The terms of spin 0 of g¹² with a reversed quadrupole force: a test of Hund's first rule by pair counting

Twelve electrons occupy the 18 states of one l = 4 shell, without spin–orbit coupling. With n_λ the number of pairs of orbital angular momentum λ,
H = 79 n₀ − 100 n₁ − 46 n₂ − 53 n₃ + 23 n₄ + 31 n₅ + 72 n₆ − 2 n₇ − 38 n₈,
scaled and rounded from Coulomb repulsion on a sphere's surface, with the monopole part dropped and the quadrupole part reversed. Bound E, the lowest of the 172 terms of spin 0, and compare it with the term that Hund's rules pick.

Bounds are rounded outwards (lower ones down, upper ones up), the certificate's collected terms down, and the distance to Hund's term down. Gaps and percentages come from the printed numbers.

Hund's term ⁷M occurs once and contains the determinant with m = 4, …, −4 up and m = 4, 3, 2 down. That has n₀ = 1/3, n₁ = 4, n₂ = 5/3, n₃ = 28/3, n₄ = 3, n₅ = 599/39, n₆ = 13/3, n₇ = 290/13 and n₈ = 17/3, so E(⁷M) ≈ −347.82. Likewise m = 4, 3, 2, 1, 0, −1 up and m = 4, 3, 2, 1, 0, −1 down is a ¹X state with n₀ = 1/3, n₁ = 3, n₂ = 5/3, n₃ = 7, n₄ ≈ 3.31, n₅ = 170/13, n₆ = 191/33, n₇ = 285/13 and n₈ = 386/39, so, from the unrounded numbers, E ≤ −242.9.

Minimizing ⟨H⟩ over mean n_λ ≥ 0, under conditions that every state obeys, bounds E from below. Of the 66 pairs, spin 0 makes Y = n₁ + n₃ + n₅ + n₇ = S(S + 1)/2 + 3·12·10/8 = 45 triplets. So E ≥ −5466.0, at n₁ = 45 and n₂ = 21. The squares of the charge and spin multipoles of rank k ≤ 8 can't be negative: G_k = 12 + 2 Σ R_k n_λ ≥ 0 and G′_k = 36 + 2 (Σ_(λ odd) − 3 Σ_(λ even)) R_k n_λ ≥ 0, with the 6j symbol R_k = 9(−1)^λ{4 4 λ; 4 4 k}. The six holes form pairs too. In a channel of w = 2λ + 1 (singlet) or 3(2λ + 1) (triplet) states, reordering the operators counts h_λ = n_λ + w(1 − 2·12/18) ≥ 0 of them, so n₀ ≥ 1/3, n₁ ≥ 3, n₂ ≥ 5/3, n₃ ≥ 7, n₄ ≥ 3, n₅ ≥ 11, n₆ ≥ 13/3, n₇ ≥ 15 and n₈ ≥ 17/3. With v particles unpaired (the seniority), the quasi-spin Casimir gives n₀ = (12 − v)(8 − v)/36. The levels divide into 1 with v = 0, 4 with v = 2, 37 with v = 4 and 130 with v = 6, so n₀ ≤ 8/3.

Each step imposes the violated condition that raises the bound most. Only the closest runners-up are named, and bounds come from the unrounded minima.
1. G′₈ = 36 − (72930 n₀ + 19448 n₁ + 37128 n₂ + 6188 n₃ + 7140 n₄ + 680 n₅ + 408 n₆ + 17 n₇ + 3 n₈)/12155 is −100 there. Imposing G′₈ ≥ 0 gives E ≥ −3746.8, at n₁ ≈ 12.00, n₃ ≈ 33.00 and n₈ = 21. In its place, G₈ (which was −39) would give −3802.2, G₁ (which was −109) would give −3849.8 and n₇ ≥ 15 would give −3996.0.
2. G′₁ = 36 + (60 n₀ − 19 n₁ + 51 n₂ − 14 n₃ + 30 n₄ − 5 n₅ − 3 n₆ + 8 n₇ − 48 n₈)/10 is −134 there. Imposing G′₁ ≥ 0 gives E ≥ −2315.9, at n₁ ≈ 3.07, n₃ ≈ 41.93, n₄ ≈ 16.58 and n₈ ≈ 4.42. In its place, G₈ (which was −24) would give −2737.0, n₅ ≥ 11 would give −3037.6 and n₆ ≥ 13/3 would give −3263.9.
3. Imposing n₅ ≥ 11 gives E ≥ −1688.1, at n₁ ≈ 8.15, n₃ ≈ 25.85, n₄ ≈ 15.64, n₅ = 11 and n₈ ≈ 5.36. In its place, n₆ ≥ 13/3 would give −2042.3.
4. Imposing n₆ ≥ 13/3 gives E ≥ −1414.5, at n₁ ≈ 9.32, n₃ ≈ 24.68, n₄ ≈ 13.21, n₅ = 11, n₆ = 13/3 and n₈ ≈ 3.45. In its place, G₁ (which was −52) would give −1535.0.
5. G₁ = 12 − (20 n₀ + 19 n₁ + 17 n₂ + 14 n₃ + 10 n₄ + 5 n₅ − n₆ − 8 n₇ − 16 n₈)/10 is −53.0 there. Imposing G₁ ≥ 0 gives E ≥ −1255.7, at n₁ ≈ 6.66, n₂ = 211/33, n₃ ≈ 9.87, n₅ = 11, n₆ = 13/3, n₇ ≈ 17.47 and n₈ = 113/11. In its place, n₇ ≥ 15 would give −1293.2.
6. Imposing n₀ ≥ 1/3 gives E ≥ −1181.5, at n₀ = 1/3, n₁ ≈ 5.75, n₂ = 199/33, n₃ ≈ 10.99, n₅ = 11, n₆ = 13/3, n₇ ≈ 17.26 and n₈ = 340/33. In its place, G₃ (which was −2.1) would give −1222.6.
7. G₃ = 12 − (770 n₀ + 539 n₁ + 167 n₂ − 191 n₃ − 365 n₄ − 245 n₅ + 119 n₆ + 392 n₇ − 196 n₈)/385 is −0.55 there. Imposing G₃ ≥ 0 gives E ≥ −1172.8, at n₀ = 1/3, n₁ ≈ 5.50, n₂ = 199/33, n₃ ≈ 11.29, n₅ = 11, n₆ = 13/3, n₇ ≈ 17.21 and n₈ = 340/33. In its place, n₄ ≥ 3 would give −1177.7.
8. Imposing n₄ ≥ 3 gives E ≥ −1027.0, at n₀ = 1/3, n₁ = 163/23, n₂ = 11/3, n₃ = 215/23, n₄ = 3, n₅ = 11, n₆ = 13/3, n₇ = 404/23 and n₈ = 29/3. In its place, G′₂ (which was −8.9) would give −1083.2.
Now all 26 hold. For a certificate, subtract the conditions with rounded multipliers, collect terms, and give all 66 pairs the lowest coefficient:
H ≥ H − 9.0382 G′₁ − 51.128 h₅ − 119.79 h₆ − 25.023 G₁ − 149.13 h₀ − 15.806 G₃ − 48.623 h₄ − 29.544 (Y − 45)
≥ 1791.233 − 42.702 n₀ − 42.700 n₁ − 42.700 n₂ − 42.700 n₃ − 42.700 n₄ − 42.700 n₅ − 42.696 n₆ − 42.700 n₇ − 42.701 n₈
≥ 1791.233 − 66·42.702 ≥ −1027.1. The unrounded certificate, which isn't printed, proves the stronger −1027.0.

The best S = 0 vector in 500 determinants, with n_λ ≈ 0.46, 5.20, 3.04, 10.15, 3.50, 11.60, 4.83, 18.05, 9.17, gives E ≤ −758.5. Its excess of 268.6 over −1027.1 comes from the certificate's terms (multiplier times value in the unrounded state), led by 119.79·0.494 for h₆ (22%), 25.023·2.10 for G₁ (20%), 15.806·3.02 for G₃ (18%), 9.0382·3.85 for G′₁ (13%) and 51.128·0.600 for h₅ (11%). The linear program (5 ms) leaves a gap of 65% of 410.6, that vector's distance to ⁷M. For O cubic in the fermion operators, O†O + OO† ≥ 0 has no three-body part. These T1 and T2 conditions (0.1 s) raise the bound to −904.9 (gap 36%).
So −557.1 ≤ E − E(⁷M) ≤ −410.6, with the lower bound from the run with T1 and T2, whose own certificate isn't printed. The trial state proves that ⁷M isn't the ground term.

Lower and upper bounds on the lowest term of each spin, measured from ⁷M:
S | how many | linear program | + T1, T2 | at most
3 | 8 | −289.6 | −210.1 | −163.1
2 | 82 | −552.0 | −422.2 | −249.4
1 | 238 | −644.0 | −535.3 | −454.8
0 | 172 | −679.2 | −557.1 | −410.6
These bounds leave S = 1 or 0 open for the ground state.